Sobolev-type inequalities for a sextic potential in two dimensions

(a) A particle in two dimensions has H = −∇² + V with V = 9r⁶ (ħ²/2m = 1). E₀ is its lowest energy with angular momentum ℓ = 1. Bound E₀ from below by integrals over the classically allowed region.
(b) As in (a), with ℓ = 2.
(c) As in (a), with ℓ = 3.

Bounds are rounded outwards (lower ones down, upper ones up), and integrals are rounded up. Gaps and percentages come from the rounded numbers as printed.

(a) Writing ψ = re^(iθ)f(r) makes f a radial function in 4 dimensions, with ∇²f = f″ + 3f′/r and weight r³.

On the line, a well −v binds with energy at most κ², where κ^(2p − 1) = Cₚ∫vᵖ, C₁ = 1/2, C₂ = 3/16 and C₃ = 5/36 (Keller's sharp form of Sobolev's inequality). In the variable ln r, H ≥ μ says that the well r²(μ − V) binds with κ ≤ 1. V increases, so for μ = V(R) it is enough that Cₚ∫r^(2p − 1)(μ − V)ᵖ dr over (0, R) is at most 1.

With r = Rs, μ − V = a(1 − s⁶), where a = 9R⁶. Let Iₚ = ∫r^(2p − 1)(μ − V)ᵖ over (0, R).

I₁ = R²(3a/8) = 27R⁸/8. At R = 0.93 that is at most 1.889, within the allowed 2, so E₀ ≥ 9·0.93⁶ > 5.8.

I₂ = R⁴(9a²/80) = 729R¹⁶/80. At R = 0.96 that is at most 4.743, within the allowed 16/3, so E₀ ≥ 9·0.96⁶ > 7.0.

I₃ = R⁶(a³/24) = 243R²⁴/8. At R = 0.94 that is at most 6.88, within the allowed 36/5, so E₀ ≥ 9·0.94⁶ > 6.2.

Upper bound. The mean energy of any trial state is at least E₀. The state f = e^(−ar²/2) has ⟨rⁿ⁺²⟩/⟨rⁿ⟩ = (n + 4)/(2a), and kinetic energy 2a. So ⟨H⟩ = 2a + 216/a³, which has a minimum near a = 4.24, and a = 4 gives E₀ ≤ 8 + 27/8 = 91/8 < 11.4.

A more flexible state does better. Take f = (1 + 3r²)φ with φ = e^(−3r²), so that f′/φ = −18r³. Averaging over the normalized φ², ⟨rⁿ⁺²⟩/⟨rⁿ⟩ = (n + 4)/12, so ⟨r²⟩ = 1/3, ⟨r⁴⟩ = 1/6, ⟨r⁶⟩ = 1/9, ⟨r⁸⟩ = 5/54 and ⟨r¹⁰⟩ = 5/54. Then
  norm = ⟨9r⁴ + 6r² + 1⟩ = 3/2 + 2 + 1 = 9/2
  kinetic = ⟨324r⁶⟩ = 36
  potential = ⟨81r¹⁰ + 54r⁸ + 9r⁶⟩ = 15/2 + 5 + 1 = 27/2
and E₀ ≤ (36 + 27/2)/(9/2) = 11.

So 7.0 ≤ E₀ ≤ 11.0, a gap of 37% of the height above the bottom of the well. Numerically (uncertified) E₀ ≈ 10.91. On the same scale the lower bounds 5.8, 7.0 and 6.2 miss it by 47%, 36% and 43%, and the upper bounds 11.4 and 11.0 by 4.5% and 0.82%.

(b) Writing ψ = r²e^(2iθ)f(r) makes f a radial function in 6 dimensions, with ∇²f = f″ + 5f′/r and weight r⁵.

In the variable ln r, H ≥ μ says that the well r²(μ − V) binds with κ ≤ 2. V increases, so for μ = V(R) it is enough that Cₚ∫r^(2p − 1)(μ − V)ᵖ dr over (0, R) is at most 2^(2p − 1).

With r = Rs, μ − V = a(1 − s⁶), where a = 9R⁶.

I₁ = R²(3a/8) = 27R⁸/8. At R = 1.02 that is at most 3.955, within the allowed 4, so E₀ ≥ 9·1.02⁶ > 10.13.

I₂ = R⁴(9a²/80) = 729R¹⁶/80. At R = 1.1 that is at most 41.88, within the allowed 128/3, so E₀ ≥ 9·1.1⁶ > 15.94.

I₃ = R⁶(a³/24) = 243R²⁴/8. At R = 1.085 that is at most 215.2, within the allowed 1152/5, so E₀ ≥ 9·1.085⁶ > 14.68.

Upper bound. The state f = e^(−ar²/2) has ⟨rⁿ⁺²⟩/⟨rⁿ⟩ = (n + 6)/(2a), and kinetic energy 3a. So ⟨H⟩ = 3a + 540/a³, which has a minimum near a = 4.82, and a = 5 gives E₀ ≤ 15 + 108/25 = 483/25 = 19.32.

A more flexible state does better. Take f = (1 + 10r²/3)φ with φ = e^(−10r²/3), so that f′/φ = −200r³/9. Averaging over the normalized φ², ⟨rⁿ⁺²⟩/⟨rⁿ⟩ = 3(n + 6)/40, so ⟨r²⟩ = 9/20, ⟨r⁴⟩ = 27/100, ⟨r⁶⟩ = 81/400, ⟨r⁸⟩ = 729/4000 and ⟨r¹⁰⟩ = 15309/80000. Then
  norm = ⟨100r⁴/9 + 20r²/3 + 1⟩ = 3 + 3 + 1 = 7
  kinetic = ⟨40000r⁶/81⟩ = 100
  potential = ⟨100r¹⁰ + 60r⁸ + 9r⁶⟩ = 15309/800 + 2187/200 + 729/400 = 5103/160
and E₀ ≤ (100 + 5103/160)/7 = 21103/1120 < 18.85.

So 15.94 ≤ E₀ ≤ 18.85, a gap of 16% of the height above the bottom of the well. Numerically (uncertified) E₀ ≈ 18.744. On the same scale the lower bounds 10.13, 15.94 and 14.68 miss it by 46%, 15% and 22%, and the upper bounds 19.32 and 18.85 by 3.1% and 0.57%.

(c) Writing ψ = r³e^(3iθ)f(r) makes f a radial function in 8 dimensions, with ∇²f = f″ + 7f′/r and weight r⁷.

In the variable ln r, H ≥ μ says that the well r²(μ − V) binds with κ ≤ 3. V increases, so for μ = V(R) it is enough that Cₚ∫r^(2p − 1)(μ − V)ᵖ dr over (0, R) is at most 3^(2p − 1).

With r = Rs, μ − V = a(1 − s⁶), where a = 9R⁶.

I₁ = R²(3a/8) = 27R⁸/8. At R = 1.05 that is at most 4.987, within the allowed 6, so E₀ ≥ 9·1.05⁶ > 12.06.

I₂ = R⁴(9a²/80) = 729R¹⁶/80. At R = 1.185 that is at most 137.8, within the allowed 144, so E₀ ≥ 9·1.185⁶ > 24.92.

I₃ = R⁶(a³/24) = 243R²⁴/8. At R = 1.183 that is at most 1715, within the allowed 8748/5, so E₀ ≥ 9·1.183⁶ > 24.66.

Upper bound. The state f = e^(−ar²/2) has ⟨rⁿ⁺²⟩/⟨rⁿ⟩ = (n + 8)/(2a), and kinetic energy 4a. So ⟨H⟩ = 4a + 1080/a³, which has a minimum near a = 5.33, and a = 5 gives E₀ ≤ 20 + 216/25 = 716/25 = 28.64.

A more flexible state does better. Take f = (1 + 14r²/3)φ with φ = e^(−7r²/2), so that f′/φ = 7r/3 − 98r³/3. Averaging over the normalized φ², ⟨rⁿ⁺²⟩/⟨rⁿ⟩ = (n + 8)/14, so ⟨r²⟩ = 4/7, ⟨r⁴⟩ = 20/49, ⟨r⁶⟩ = 120/343, ⟨r⁸⟩ = 120/343 and ⟨r¹⁰⟩ = 960/2401. Then
  norm = ⟨196r⁴/9 + 28r²/3 + 1⟩ = 80/9 + 16/3 + 1 = 137/9
  kinetic = ⟨9604r⁶/9 − 1372r⁴/9 + 49r²/9⟩ = 1120/3 − 560/9 + 28/9 = 2828/9
  potential = ⟨196r¹⁰ + 84r⁸ + 9r⁶⟩ = 3840/49 + 1440/49 + 1080/343 = 38040/343
and E₀ ≤ (2828/9 + 38040/343)/(137/9) < 27.93.

So 24.92 ≤ E₀ ≤ 27.93, a gap of 11% of the height above the bottom of the well. Numerically (uncertified) E₀ ≈ 27.801. On the same scale the lower bounds 12.06, 24.92 and 24.66 miss it by 57%, 10% and 11%, and the upper bounds 28.64 and 27.93 by 3.0% and 0.46%.